Exactly solvable pieces for the SU(4) Heisenberg model on the plaquette square lattice, J = (1, 1/2)

SU(4) spins, each with four colours, sit on the infinite plaquette square lattice. Its 2D cell has four sites (A1 to A4), and A2(0,−1) is A2 shifted by (0,−1) cells. Each cell's eight bonds form two symmetry classes:
class 1, J₁ = 1: A1–A2, A1–A4, A2–A3, A3–A4 (making squares)
class 2, J₂ = 1/2: A1–A2(0,−1), A1–A4(−1,0), A2–A3(−1,0), A3–A4(0,1) (making squares)
H = Σ J Pᵢⱼ counts each bond once, and Pᵢⱼ swaps two sites' colours. Bound the ground-state energy per site, e.

Let pₖ be the mean of ⟨P⟩ over class k. The classes have 1 and 1 bonds per site, so e = p₁ + (1/2)p₂. An operator inequality on a small piece, averaged over its symmetry copies, constrains p₁ and p₂ in any state. Minimizing e under such constraints gives a lower bound. A piece's sites are numbered as listed. The sum C of all swaps within a set equals Σ (column − row) over the boxes of its Young diagram, which has at most four rows, and subsets' diagrams combine by the Littlewood–Richardson rule. Diagrams are given by row lengths, in the order of the C terms.

Single bonds allow −1 ≤ p₁, p₂ ≤ 1, so e ≥ −3/2, with the optimum p = (−1, −1).

Stars.
(a) On the four-arm star {A1, A2, A4, A2(0,−1), A4(−1,0)}, P₁₂+P₁₃+P₁₄+P₁₅ = C(1…5) − C(2…5) has minimum −3, at [2,1³] [2,1,1] (C = −5, −2), and next −2, for example at [2,2,1] [2,2] (C = −2, 0). Its bonds 1–2, 1–3 (class 1) and 1–4, 1–5 (class 2) give 2p₁ + 2p₂ ≥ −3, which the last optimum's −4 violates.
By p₁ ≥ −1 and (a), e = (1/2)p₁ + (1/4)(2p₁ + 2p₂) ≥ −1/2 − 3/4 = −5/4, now at p = (−1, −1/2).

Complete multipartite pieces gain nothing, as p = (−1, −1/2) still satisfies all 3 inequalities kept for these pieces, which aren't listed here.

Trial states give upper bounds.
A group of n sites, antisymmetrized in n colours, has P = −1 inside. Between groups of n and m sites with s colours in common, ⟨P⟩ = s/(nm).
Colour {A1, A2} with 1,2, {A3, A4} with 3,4, {A1(0,1), A2(0,1)} with 1,3 and {A3(0,1), A4(0,1)} with 2,4, and repeat by (1,0) and (0,2). Then p₁ = (4 × (−1) + 4 × 0)/8 = −1/2 and p₂ = (4 × 0 + 4 × 1/4)/8 = 1/8, so e ≤ −7/16 = −0.4375.
Colour {A1, A2, A3, A4} with 1,2,3,4, and repeat in every cell. Then p₁ = −1 and p₂ = 1/4, so e ≤ −7/8 = −0.875.
Random colours have e = 3/8, and the second state gains 5/4 on that.

Each row keeps the pieces above it, except in the last column. Gaps run from the exact fractions above to the −7/8 of the second state, relative to that gain.
pieces added | inequalities kept for these pieces (the strongest for each left side) | e ≥ | gap | e ≥ from these and single bonds
single bonds | 4 | −1.5000 | 50% | −1.5000
stars | 5 | −1.2500 | 30% | −1.2500
complete multipartite pieces | 3 | −1.2500 | 30% | −1.5000
Of the inequalities kept in all rows together, seven aren't printed above, as no bound in the table needs them.

So −1.2500 ≤ e ≤ −0.8750. The second state leaves slack 0 in p₁ ≥ −1 and 3/2 in (a). Multiplied by 1/2 and 1/4, that is 0% and 100% of the gap of 3/8. With e ≤ −7/8, the inequalities above force p₁ ≤ −0.375; p₂ ≤ 0.250. Separable pairs have p₁ ≥ 0, so there are entangled bonds in class 1.

Varying J₂ alone needs no new inequality. The bound is then a broken line:
J₂ | optimal p | e ≥
0 to 1 | (−1, −1/2) | −1 − (1/2)J₂
1 to 2 | (−1/2, −1) | −1/2 − J₂